A particle in a polyiamond of 44 triangles

·· ▲A ·· ·· ▼B ▲C ▼D ▲E ·· ·· ··
▲F ▼G ▲H ▼I ▲J ▼K ▲L ▼M ▲N ·· ··
▼O ▲P ▼Q ▲R ▼S ▲T ▼U ▲V ▼W ▲X ··
▲Y ▼Z ▲a ▼b ▲c ▼d ▲e ▼f ▲g ▼h ▲i
▼j ▲k ▼l ▲m ·· ·· ·· ·· ·· ·· ··
▲n ▼o ▲p ▼q ▲r ·· ·· ·· ·· ·· ··

These equilateral triangles of side 1 are joined along their common edges. Bound the lowest eigenvalue λ₁ of the continuum −∇² with hard walls. Then enclose the next levels.

Bounds are rounded outwards (lower ones down, upper ones up), and the tabulated levels μ are rounded down. Gaps and ratios come from the printed bounds.

The area is 11√3, so Faber–Krahn gives λ₁ ≥ 0.9535. Along the three lattice directions, chord lengths ℓ are at most (6, 6, 5) in a; (6, 6, 4) in b; (6, 5, 4) in K, R and Z. Each chord costs at least π²/ℓ², |∇ψ|² is 2/3 of the three squared derivatives' sum, and no triangle, listed or not, has a smaller Σ1/ℓ² than the first, so λ₁ ≥ (2π²/3)(1/36 + 1/36 + 1/25) ≥ 0.6287.

Crouzeix–Raviart functions are linear on each triangle and match only at edge midpoints. Their lowest level μ obeys μu = 16u − 4s, where s sums u over the other edges of an edge's two triangles. By Collatz–Wielandt, the largest s/u for any positive u on the 54 inner edges bounds μ from below:

edge | u | s | s/u ≤
AG | 17 | 21 + 41 = 62 | 3.648
BC | 23 | 26 + 56 = 82 | 3.566
CD | 26 | 23 + 56 + 16 = 95 | 3.654
CK | 56 | 23 + 26 + 77 + 77 = 203 | 3.625
DE | 16 | 26 + 31 = 57 | 3.563
EM | 31 | 16 + 62 + 34 = 112 | 3.613
FG | 21 | 17 + 16 + 41 = 74 | 3.524
FO | 16 | 21 + 37 = 58 | 3.625
GH | 41 | 17 + 21 + 45 + 65 = 148 | 3.610
HI | 45 | 41 + 65 + 58 = 164 | 3.645
HQ | 65 | 41 + 45 + 66 + 85 = 237 | 3.647
IJ | 58 | 45 + 77 + 90 = 212 | 3.656
JK | 77 | 56 + 58 + 90 + 77 = 281 | 3.650
JS | 90 | 58 + 77 + 97 + 97 = 329 | 3.656
KL | 77 | 56 + 77 + 62 + 84 = 279 | 3.624
LM | 62 | 31 + 77 + 84 + 34 = 226 | 3.646
LU | 84 | 77 + 62 + 91 + 76 = 306 | 3.643
MN | 34 | 31 + 62 + 31 = 124 | 3.648
NW | 31 | 34 + 51 + 27 = 112 | 3.613
OP | 37 | 16 + 66 + 52 = 134 | 3.622
PQ | 66 | 65 + 37 + 52 + 85 = 239 | 3.622
PZ | 52 | 37 + 66 + 33 + 54 = 190 | 3.654
QR | 85 | 65 + 66 + 97 + 82 = 310 | 3.648
RS | 97 | 90 + 85 + 82 + 97 = 354 | 3.650
Rb | 82 | 85 + 97 + 65 + 53 = 300 | 3.659
ST | 97 | 90 + 97 + 91 + 76 = 354 | 3.650
TU | 91 | 84 + 97 + 76 + 76 = 333 | 3.660
Td | 76 | 97 + 91 + 47 + 43 = 278 | 3.658
UV | 76 | 84 + 91 + 51 + 52 = 278 | 3.658
VW | 51 | 31 + 76 + 52 + 27 = 186 | 3.648
Vf | 52 | 76 + 51 + 34 + 28 = 189 | 3.635
WX | 27 | 31 + 51 + 14 = 96 | 3.556
Xh | 14 | 27 + 14 + 8 = 49 | 3.500
YZ | 33 | 52 + 14 + 54 = 120 | 3.637
Yj | 14 | 33 + 17 = 50 | 3.572
Za | 54 | 52 + 33 + 65 + 47 = 197 | 3.649
ab | 65 | 82 + 54 + 47 + 53 = 236 | 3.631
al | 47 | 54 + 65 + 29 + 24 = 172 | 3.660
bc | 53 | 82 + 65 + 47 = 194 | 3.661
cd | 47 | 76 + 53 + 43 = 172 | 3.660
de | 43 | 76 + 47 + 34 = 157 | 3.652
ef | 34 | 52 + 43 + 28 = 123 | 3.618
fg | 28 | 52 + 34 + 14 = 100 | 3.572
gh | 14 | 14 + 28 + 8 = 50 | 3.572
hi | 8 | 14 + 14 = 28 | 3.500
jk | 17 | 14 + 29 + 18 = 61 | 3.589
kl | 29 | 47 + 17 + 18 + 24 = 106 | 3.656
ko | 18 | 17 + 29 + 8 + 10 = 64 | 3.556
lm | 24 | 47 + 29 + 10 = 86 | 3.584
mq | 10 | 24 + 7 + 5 = 36 | 3.600
no | 8 | 18 + 10 = 28 | 3.500
op | 10 | 18 + 8 + 7 = 33 | 3.300
pq | 7 | 10 + 10 + 5 = 25 | 3.572
qr | 5 | 10 + 7 = 17 | 3.400

So μ ≥ 16 − 4×194/53 = 72/53, from bc. Liu's bound 1/λ₁ ≤ 1/μ + (0.1893h)² allows for what such functions miss on triangles of side h. With h = 1 it gives λ₁ ≥ 1.295. From above, take a continuous piecewise linear ψ with these values on the lattice with h = 1/2, where dots lie on the wall:

         ·       ·   ·   ·   ·   ·
       ·   ·       ·   2   4   3   ·
     ·   2   ·   ·   ·   8   9   6   ·
   ·   3   6   8   9  12  14  12   7   ·
 ·   3   7  11  14  17  18  17  13   7   ·
   ·   5  11  15  18  19  19  16  11   5   ·
     ·   7  12  14  16  16  14  11   7   3   ·
   ·   4   7   9   9   9   9   7   5   3   1   ·
 ·   2   4   5   ·   ·   ·   ·   ·   ·   ·   ·   ·
   ·   2   3   2   ·
     ·   1   2   1   ·
   ·   0   1   1   0   ·
 ·   ·   ·   ·   ·   ·   ·

With Σψ² = 6070 and Σψψ′ = 16358 over neighbouring pairs, λ₁ ≤ 32(18210 − 16358)/(18210 + 16358) ≤ 1.715. On finer meshes, the same two methods give:

h | edges | μ | lower | upper | gap/upper | time
1/2 | 240 | 1.532 | 1.511 | 1.702 | 11% | 30 ms
1/4 | 1008 | 1.574 | 1.568 | 1.637 | 4.2% | 30 ms
1/8 | 4128 | 1.5908 | 1.589 | 1.615 | 1.6% | 0.1 s
1/16 | 16704 | 1.59738 | 1.5970 | 1.6071 | 0.63% | 1.9 s (also bounding λ₂ to λ₉)

The finest mesh also proves λ₂ ≥ ρ = 2.69. For a normalized trial state u of energy Λ < ρ and a field σ with div σ = −Λu, let η² = ∫|σ − ∇u|². Lehmann–Goerisch gives 1/λ₁ ≤ 1/Λ + ρη²/(Λ²(ρ − Λ)).

degree | triangles | η² | lower | upper Λ | gap/upper | time
2 | 176 | 0.018 | 1.571 | 1.615 | 2.7% | 20 ms
4 | 176 | 0.0046 | 1.593 | 1.605 | 0.75% | 50 ms
2 | 276, graded | 0.0025 | 1.5980 | 1.6042 | 0.39% | 30 ms
4 | 376, graded | 2.2×10⁻⁵ | 1.601952 | 1.602007 | 0.0034% | 70 ms

With λ₆ ≥ 6.36 and five trial states of degree 4, the matrix form of the same bound gives:

level | Liu, h = 1/16 | lower | upper | upper over λ₁'s
2 | 2.692 | 2.70050 | 2.70061 | 1.69
3 | 4.010 | 4.02285 | 4.02309 | 2.51
4 | 4.670 | 4.68351 | 4.68389 | 2.92
5 | 5.124 | 5.13362 | 5.13375 | 3.20